A moment bootstrap for the attractive Hubbard model on the stacked kagome lattice at n = 4/9

Spin-½ electrons move on an infinite three-dimensional lattice with sites A, B and C in each cell. Each cell's bonds, with the far end's cell offset in brackets, are of two types:
  α: A–B, A–C, B–C, B–A(1,0,0), C–A(0,1,0), B–C(1,−1,0), with t = 1
  β (between layers): A–A(0,0,1), B–B(0,0,1), C–C(0,0,1), with t = 0.5
Each site has six bonds.

  H = −Σ_bonds t T_ij + Σ_sites U d_i,

with T_ij = Σ_σ (c†_iσ c_jσ + h.c.), n_i = n_i↑ + n_i↓ and d_i = n_i↑ n_i↓. Here U = −8. There are n = 4/9 electrons per site, or 4/3 per cell, and e is the ground-state energy per site. Which families of operators raise the lower bound on e most?

Bounds on e are rounded outwards (lower ones down, upper ones up). Gaps and percentages come from the rounded bounds.

For any operators O_a, the matrix ⟨O_a† O_b⟩ is positive semidefinite. The expectation values (moments) of a ground state averaged over the symmetries of H obey this. So the least energy of all symmetric moments that do, and that have the given density, is a lower bound, which a sum of squares certifies. Sites are named by position, so B100 is site B of cell (1,0,0). The equation of motion
  [c↑(A111), H] = −[c↑(B011) + c↑(C101) + c↑(B111) + c↑(C111)] − 0.5 [c↑(A110) + c↑(A112)] − 8 n↓(A111) c↑(A111)
suggests which O to try.

Positive density matrices on single bonds, kept throughout, give e ≥ −3.2823. At that optimum the amplitudes g = ⟨c†_i↑ c_j↑⟩ around a site have Σg² = 6 × 0.206² ≈ 0.255, above Pauli's limit ⟨n↑⟩(1 − ⟨n↑⟩) = 0.222 × 0.778 ≈ 0.173. Operators are taken from windows: those of radius 0 to 2, counted in bonds, around the sites A000 B000 hold 2, 11 and 35 sites. Taking as O every c_i and c†_i in the largest window gives −2.9800. That optimum has Σg² = 4 × 0.151² + 2 × 0.116² ≈ 0.118. The site is empty, spin up, spin down or doubly occupied with probabilities 0.748, 0.0295, 0.0295 and 0.193, for which Cauchy–Schwarz allows 0.0295(√0.748 + √0.193)² ≈ 0.050, so no state has these moments. Adding b_iσ = (2n_i,−σ − 1)c_iσ gives −2.3806. With windows of radius 0, 1 and 2 this bound is −3.2823, −2.4309 and −2.3806.

Upper bounds come from trial states. Uncorrelated sites, filled at random so as to minimize just the on-site terms, have energy −16/9. A BCS state (on-site pair amplitudes up to 0.35) gives e ≤ −2.1860. Separate rods holding 16/27 of the bonds, in matrix-product states of bond dimension 50, give e ≤ −2.1610. A gap is the distance from a lower bound to −2.1860, relative to the energy −16/9 + 2.1860 ≈ 0.4082 gained over the uncorrelated sites.

Each round now tries every remaining family and keeps the best. One-site operators fill the window of radius 2, and the others that of radius 1, which has 15 bonds. Here a pair i, j is a bond; a triple i, j, k is any three connected sites; l is two bonds from i; ñ_i = n_i − 1; S is the spin. Adjoints and all spin components are included. The 4-site ρ is the density matrix of the sites A000 B000 C000 A001. A ground state also has ⟨[H, O]⟩ = 0, which is tried for number-conserving O of low degree whose equation needs no new moments. Trials above a size limit were skipped. Each entry is the rise of the rounded lower bound, in percent of the distance 0.1946 from −2.3806 to the upper bound, and 0 stands for anything under 0.05.
family | new moments at first | round 1 | round 2 | round 3 | round 4 | round 5
{n_i, n_i², S_i, c†_i c_j} | 388 | 0 | 0 | 0 | not tried | not tried
{c_i c_i, c_i c_j} | 135 | 0 | 0 | 0.4 | 0.3 | 0.4
ñ_i c_j | 268 | 20.5 | kept | kept | kept | kept
S_i c_j | 334 | 15.5 | 3.2 | 1.5 | kept | kept
c†_i c_j c_j | 269 | 5.0 | 9.2 | kept | kept | kept
S_i b_j | 334 | 1.8 | 1.5 | 0.5 | not tried | not tried
c_i c_j c_k | 722 | 0 | 0 | 0 | not tried | not tried
c_i c_l | 144 | 0 | 0 | 0 | 0 | 0
S_i c_l | 792 | 0.8 | 0.4 | not tried | not tried | not tried
4-site ρ | 463 | 2.9 | 0.1 | 0.3 | not tried | not tried
⟨[H, O]⟩ = 0 | 0 | 0 | 0 | 0 | 1.0 | kept
Once S_i c_j is in, the gain from ⟨[H, O]⟩ = 0 grows from 0% to 1.0%. Most of what S_i c_j offered in round 1 is also supplied by ñ_i c_j. Most of what 4-site ρ offered in round 1 is also supplied by ñ_i c_j.

In the ladder each row adds to those above it. The last columns are some uncertified means at one optimum. Sums and limits use their unrounded values.
added | moments | largest matrix | seconds for this solve alone | lower bound | gap | d_i | T_ij on α | T_ij on β | S_i·S_j on α | S_i·S_j on β | Σg² | its Cauchy–Schwarz limit
bonds only | 18 | 4 | <0.1 | −3.2823 | 269% | 0.152 | 0.825 | 0.825 | −0.105 | −0.105 | 0.255 | 0.106
c_i | 54 | 35 | <0.1 | −2.9800 | 195% | 0.193 | 0.603 | 0.463 | −0.044 | −0.032 | 0.118 | 0.050
b_i | 133 | 70 | 0.2 | −2.3806 | 48% | 0.164 | 0.480 | 0.218 | −0.022 | −0.003 | 0.063 | 0.091
ñ_i c_j | 401 | 100 | 0.7 | −2.3408 | 38% | 0.161 | 0.470 | 0.231 | −0.025 | −0.010 | 0.062 | 0.096
c†_i c_j c_j | 781 | 130 | 2 | −2.3228 | 34% | 0.160 | 0.465 | 0.220 | −0.021 | −0.009 | 0.060 | 0.096
S_i c_j | 1337 | 160 | 4 | −2.3199 | 33% | 0.161 | 0.462 | 0.219 | −0.017 | −0.003 | 0.059 | 0.096
⟨[H, O]⟩ = 0 | 1337 | 160 | 5 | −2.3179 | 32% | 0.158 | 0.472 | 0.227 | −0.018 | −0.004 | 0.062 | 0.100
{c_i c_i, c_i c_j} | 1452 | 160 | 6 | −2.3172 | 32% | 0.157 | 0.472 | 0.227 | −0.018 | −0.004 | 0.062 | 0.100
A spin with six neighbours has Σ_j S_i·S_j ≥ −2. In the row 'c_i', a site holds a spin with probability 0.059, which allows −0.118, yet the sum is −0.240. The later rows respect this to 0.01.

From the bound −2.3172 after round 5, leaving out c_i costs 0.2006; b_i costs 0.1558; c†_i c_j c_j costs 0.0173; ñ_i c_j costs 0.0078; S_i c_j costs 0.0047; ⟨[H, O]⟩ = 0 costs 0.0021; {c_i c_i, c_i c_j} costs 0.0007.

The gap 0.1312 of the best bound splits among the terms of H by the difference of their uncertified means:
term | coefficient per site | mean in the bound | in the best trial state | part of the gap
d_i | −8 | 0.1575 | 0.1728 | −0.122
T_ij on α bonds | −2 | 0.4719 | 0.3632 | 0.217
T_ij on β bonds | −0.5 | 0.2273 | 0.1547 | 0.036

Result: −2.3172 ≤ e ≤ −2.1860, a gap of 32%.